A moment bootstrap for the Kondo lattice model on the dimerized chain at n = 3/4

Spin-½ electrons move on an infinite one-dimensional lattice with sites A and B in each cell. Each site i also has a localized spin ½, labelled i′. Each cell's bonds, with the far end's cell offset in brackets, are of two types:
  α (strong): A–B, with t = 1
  β (weak): B–A(1), with t = 0.7
Each site has two bonds.

  H = −Σ_bonds t T_ij + Σ_sites J_K S_i·S_i′,

with T_ij = Σ_σ (c†_iσ c_jσ + h.c.), n_i = n_i↑ + n_i↓ and S_i the spin at i. Here J_K = −4. There are n = 3/4 electrons per site, or 3/2 per cell, and e is the ground-state energy per site. Which families of operators raise the lower bound on e most?

Bounds on e are rounded outwards (lower ones down, upper ones up). Gaps and percentages come from the rounded bounds.

For any operators O_a, the matrix ⟨O_a† O_b⟩ is positive semidefinite. The expectation values (moments) of a ground state averaged over the symmetries of H obey this. So the least energy of all symmetric moments that do, and that have the given density, is a lower bound, which a sum of squares certifies. Sites are named by position, so B1 is site B of cell 1. The equation of motion
  [c↑(A1), H] = −0.7 c↑(B0) − c↑(B1) − 2(S(A1′)·σ c(A1))↑
suggests which O to try, with σ the Pauli matrices.

Positive density matrices on single bonds, kept throughout, give e ≥ −1.7272. At that optimum the amplitudes g = ⟨c†_i↑ c_j↑⟩ around the unprimed orbital of a site have Σg² = 2 × 0.346² ≈ 0.239, above Pauli's limit ⟨n↑⟩(1 − ⟨n↑⟩) = 0.375 × 0.625 ≈ 0.234. Operators are taken from windows: those of radius 0 to 4, counted in bonds, around the site A0 hold 1, 3, 5, 7 and 9 sites. Taking as O every c_i and c†_i in the largest window gives −1.6685. That optimum has Σg² = 2 × 0.299² ≈ 0.179. The orbital is empty, spin up, spin down or doubly occupied with probabilities 0.298, 0.327, 0.327 and 0.048, for which Cauchy–Schwarz allows 0.327(√0.298 + √0.048)² ≈ 0.191. Adding b_iσ = (2n_i,−σ − 1)c_iσ and S_i′ c_i gives −1.5138. With windows of radius 0, 1, 2, 3 and 4 this bound is −1.7272, −1.5869, −1.5307, −1.5160 and −1.5138.

Upper bounds come from trial states. Uncorrelated sites, filled at random so as to minimize just the on-site terms, have energy −0.75. A Fermi sea among frozen local spins in a quadrupled cell (hardly any net spin, densities that differ by up to 0.35 on equivalent sites) gives e ≤ −1.3418. Matrix-product states of bond dimension 16, 40 and 100 give e ≤ −1.3962, −1.4087 and −1.4095. A gap is the distance from a lower bound to −1.4095, relative to the energy −0.75 + 1.4095 = 0.6595 gained over the uncorrelated sites.

Each round now tries every remaining family and keeps the best. One-site operators fill the window of radius 3, and the others that of radius 2, which has 4 bonds. Here a pair i, j is a bond; a triple i, j, k is any three connected sites; l is two bonds from i; ñ_i = n_i − 1. Adjoints and all spin components are included, and an index may be primed. A ground state also has ⟨[H, O]⟩ = 0, which is tried for number-conserving O of low degree whose equation needs no new moments. Trials above a size limit were skipped. Each entry is the rise of the rounded lower bound, in percent of the distance 0.1043 from −1.5138 to the upper bound, and 0 stands for anything under 0.05.
family | new moments at first | round 1 | round 2 | round 3 | round 4 | round 5 | round 6
{n_i, n_i², S_i S_i′, S_i, c†_i c_j} | 152 | 0 | 0 | 0 | 0 | 0 | 0.7
{c_i c_i, c_i c_j} | 23 | 0 | 0 | 0 | 0 | 0.2 | 0
ñ_i c_j | 74 | 3.0 | 3.8 | 1.4 | 1.3 | 1.1 | 1.3
S_i c_j | 253 | 44.5 | kept | kept | kept | kept | kept
c†_i c_j c_j | 73 | 1.3 | 3.7 | 2.3 | 1.9 | kept | kept
S_i S_j | 128 | 0 | 0 | 0 | 0 | 0 | 0
{c†_i b_j, b†_i b_j} | 99 | 0 | 0 | 0 | 0 | 0 | 0
S_i b_j | 253 | 6.9 | 5.7 | kept | kept | kept | kept
c†_i c_j c_k | 256 | 0.1 | 2.1 | 1.0 | not tried | not tried | not tried
c_i c_j c_k | 25 | 0 | 0 | 0 | 0 | 0 | 0
c†_i c_l | 14 | 0 | 0 | 0 | 0 | 0 | 0
S_i c_l | 219 | 15.3 | 4.8 | 5.2 | kept | kept | kept
⟨[H, O]⟩ = 0 | 0 | 0.1 | 2.0 | 1.1 | 1.2 | 1.2 | kept
Once S_i c_j is in, the gain from c†_i c_j c_j grows from 1.3% to 3.7%. Once S_i c_j is in, the gain from c†_i c_j c_k grows from 0.1% to 2.1%. Most of what S_i c_l offered in round 1 is also supplied by S_i c_j.

In the ladder each row adds to those above it. The last columns are some uncertified means at one optimum. Sums and limits use their unrounded values.
added | moments | largest matrix | seconds for this solve alone | lower bound | gap | S_i·S_i′ | T_ij on α | T_ij on β | Σg² | its Cauchy–Schwarz limit
bonds only | 69 | 10 | <0.1 | −1.7272 | 48% | 0.138 | 1.383 | 1.383 | 0.239 | 0.222
c_i | 79 | 10 | <0.1 | −1.6685 | 39% | 0.163 | 1.196 | 1.196 | 0.179 | 0.191
{b_i, S_i′ c_i} | 151 | 27 | <0.1 | −1.5138 | 16% | 0.155 | 1.145 | 0.921 | 0.135 | 0.207
S_i c_j | 404 | 43 | 0.2 | −1.4674 | 8.8% | 0.149 | 1.136 | 0.862 | 0.127 | 0.214
S_i b_j | 791 | 59 | 0.9 | −1.4615 | 7.9% | 0.147 | 1.131 | 0.882 | 0.129 | 0.215
S_i c_l | 1196 | 71 | 2 | −1.4561 | 7.1% | 0.146 | 1.133 | 0.869 | 0.127 | 0.216
c†_i c_j c_j | 1367 | 79 | 2 | −1.4541 | 6.8% | 0.146 | 1.132 | 0.869 | 0.127 | 0.215
⟨[H, O]⟩ = 0 | 1367 | 79 | 2 | −1.4529 | 6.6% | 0.145 | 1.142 | 0.868 | 0.129 | 0.215
ñ_i c_j | 1558 | 87 | 3 | −1.4515 | 6.4% | 0.144 | 1.140 | 0.872 | 0.129 | 0.215

From the bound −1.4515 after round 6, leaving out {b_i, S_i′ c_i} costs 0.1032; c_i costs 0.0470; S_i c_j costs 0.0346; S_i c_l costs 0.0050; S_i b_j costs 0.0030; c†_i c_j c_j costs 0.0024; ⟨[H, O]⟩ = 0 costs 0.0015; ñ_i c_j costs 0.0014.

The gap 0.0420 of the best bound splits among the terms of H by the difference of their uncertified means:
term | coefficient per site | mean in the bound | in the best trial state | part of the gap
S_i·S_i′ | −4 | 0.1441 | 0.1414 | 0.011
T_ij on α bonds | −0.5 | 1.1400 | 1.1273 | 0.006
T_ij on β bonds | −0.35 | 0.8718 | 0.8007 | 0.025

Result: −1.4515 ≤ e ≤ −1.4095, a gap of 6.4%. The best mean-field energy found, −1.3418, is too high by 0.0677 to 0.1097.